¹⁰⁴Te in the d5/2–g7/2 shell model with a contact force

¹⁰⁴Te is modelled as two protons and two neutrons outside an inert ¹⁰⁰Sn core, in the finite basis of the orbits 1d5/2 and 0g7/2 at ε = 0 and 0.2 MeV. They interact only through the contact force −C b³ δ(r₁ − r₂), for oscillator orbitals of length b, with C = 50 MeV. Bound the ground-state energy E, the lowest of 807 levels.

Bounds are rounded outwards (lower ones down, upper ones up). Gaps come from the printed numbers, and each set of other percentages is rounded to sum to 100%, counting any unlisted rest.

Diagonal elements of the interaction V, in MeV:
d5/2–d5/2, J = 0…5: −1.75, −0.95, −0.40, −0.53, −0.17, −0.83
d5/2–g7/2, J = 1…6: −1.35, −0.49, −0.32, −0.33, −0.14, −0.43 (T = 0) and 0, −0.06, 0, −0.14, 0, −0.37 (T = 1)
g7/2–g7/2, J = 0…7: −1.91, −1.00, −0.46, −0.47, −0.22, −0.45, −0.11, −0.78
Between J = 0 pairs in d5/2, g7/2, V ≈ [−1.75, −0.91; −0.91, −1.91].

Average over all determinants of protons (d5/2)², neutrons (d5/2)². Pair counts times means of the unrounded V, isospin 0 then 1, are (7/3)·(−0.749) + (11/3)·(−0.350) for d5/2–d5/2. With Σε = 0, this centroid gives E ≤ −3.03.

H is the sum over 6 pairs of V + (ε₁ + ε₂)/3, whose lowest eigenvalues, with their (J, T), are at least −2.672 (0, 1), −1.661 (1, 0), −1.073 (1, 0) and −0.858 (0, 1). So E ≥ 6·(−2.672) ≥ −16.04. By Yang's bound one pair state holds at most 4·26/(2·28) = 13/7 pairs, so filling the multiplets gives E ≥ (39/7)·(−2.672) + (3/7)·(−1.661) ≥ −15.60.

Minimizing ⟨H⟩ over two-body density matrices that obey necessary conditions gives a lower bound. Coupled to good angular momentum, the matrix has 43 entries. D, Q and G require ⟨O†O⟩ ≥ 0 for O = aa, a†a† and a†a, and T1 and T2 require ⟨O†O + OO†⟩ ≥ 0 for a†a†a† and a†a†a, in blocks labelled by the rank and isospin of O. Where a row's optimum clearly violates a block not yet imposed, one is named.
conditions | blocks, largest size | E ≥ | gap | violated eigenvalue | time
D | 14, 3 | −16.03 | 174% | G(1, 0): −0.33 | 20 ms
DQ | 28, 3 | −16.03 | 174% | G(1, 0): −0.33 | 30 ms
DG | 30, 4 | −8.58 | 17% | T2(5/2, 1/2): −0.048 | 50 ms
DQG | 44, 4 | −8.58 | 17% | T2(5/2, 1/2): −0.048 | 50 ms
+T1 | 63, 17 | −8.58 | 17% | T2(5/2, 1/2): −0.048 | 80 ms
+T2 | 84, 49 | −7.99 | 4.4% | – | 0.4 s
From above, Hartree–Fock (0.1 s) gives −4.99 and diagonalization (807 states, 30 ms) gives −7.78. So −7.99 ≤ E ≤ −7.78 MeV, with the lower bound from the +T2 row, whose own certificate isn't printed. Gaps to that upper bound are shares of 4.75 MeV, the trial state's gain below the centroid.

In the trial state, the DQG certificate's squares make up its gap of 0.80 MeV (D 54%, G 46%). Of its 16 G blocks, these matter most. Listed, from unrounded values, are the lowest eigenvalue at the DQ optimum, the MeV lost if the block is dropped, its squares' value in the trial state, and the main transitions in its leading square.
block | eigenvalue | loss | value | transitions
(6, 0) | −0.29 | 0.52 | 0.11 | 63% g7/2→d5/2, 37% d5/2→g7/2
(3, 0) | −0.33 | 0.32 | 0.07 | 53% g7/2→g7/2, 47% d5/2→d5/2
(0, 1) | 0.25 | 0.32 | <0.001 | 53% g7/2→g7/2, 47% d5/2→d5/2
(5, 0) | −0.33 | 0.17 | 0.07 | 58% g7/2→g7/2, 20% d5/2→d5/2, 15% g7/2→d5/2
(1, 0) | −0.33 | 0.082 | 0.002 | 53% g7/2→g7/2, 38% d5/2→d5/2, 6% g7/2→d5/2
(2, 0) | −0.29 | 0.047 | 0.03 | 65% g7/2→d5/2, 35% d5/2→g7/2
(1, 1) | 0.00 | 0.014 | 0.07 | 65% g7/2→g7/2, 28% d5/2→d5/2, 5% g7/2→d5/2

The orbits' occupations (uncertified), and the number of pairs in the fullest J = 0 isotriplet, with I the total spin:
optimum | d5/2 | g7/2 | pairs | ⟨I²⟩
DQ | 1.96 | 2.04 | 6.00 | −98.5
DQG | 2.30 | 1.70 | 2.05 | 0.6
+T1 | 2.30 | 1.70 | 2.05 | 0.6
+T2 | 2.40 | 1.60 | 1.92 | 0.7
Hartree–Fock | 4.00 | <0.001 | 1.00 | 10.0
diagonalization | 2.61 | 1.39 | 1.98 | 0

Neighbouring nuclei, with the same H, have these two lower bounds and upper bound:
nucleus | DQG | +T2, proton number fixed exactly | E ≤
¹⁰³Te | −5.25 | −4.52 | −3.95
¹⁰⁴Te | −8.58 | −7.91 | −7.78
¹⁰⁵Te | −11.45 | −10.03 | −8.58
¹⁰⁶Te | −13.94 | −12.10 | −11.92
For ¹⁰⁴Te itself, fixing the proton number sharpens the result to E ≥ −7.91 MeV. Removing a neutron from ¹⁰⁴Te changes E by 3.26 to 3.96 MeV. E(¹⁰³Te) + E(¹⁰⁵Te) − 2E(¹⁰⁴Te) is between 1.01 and 3.29, so ¹⁰⁴Te lies below its neighbours' mean.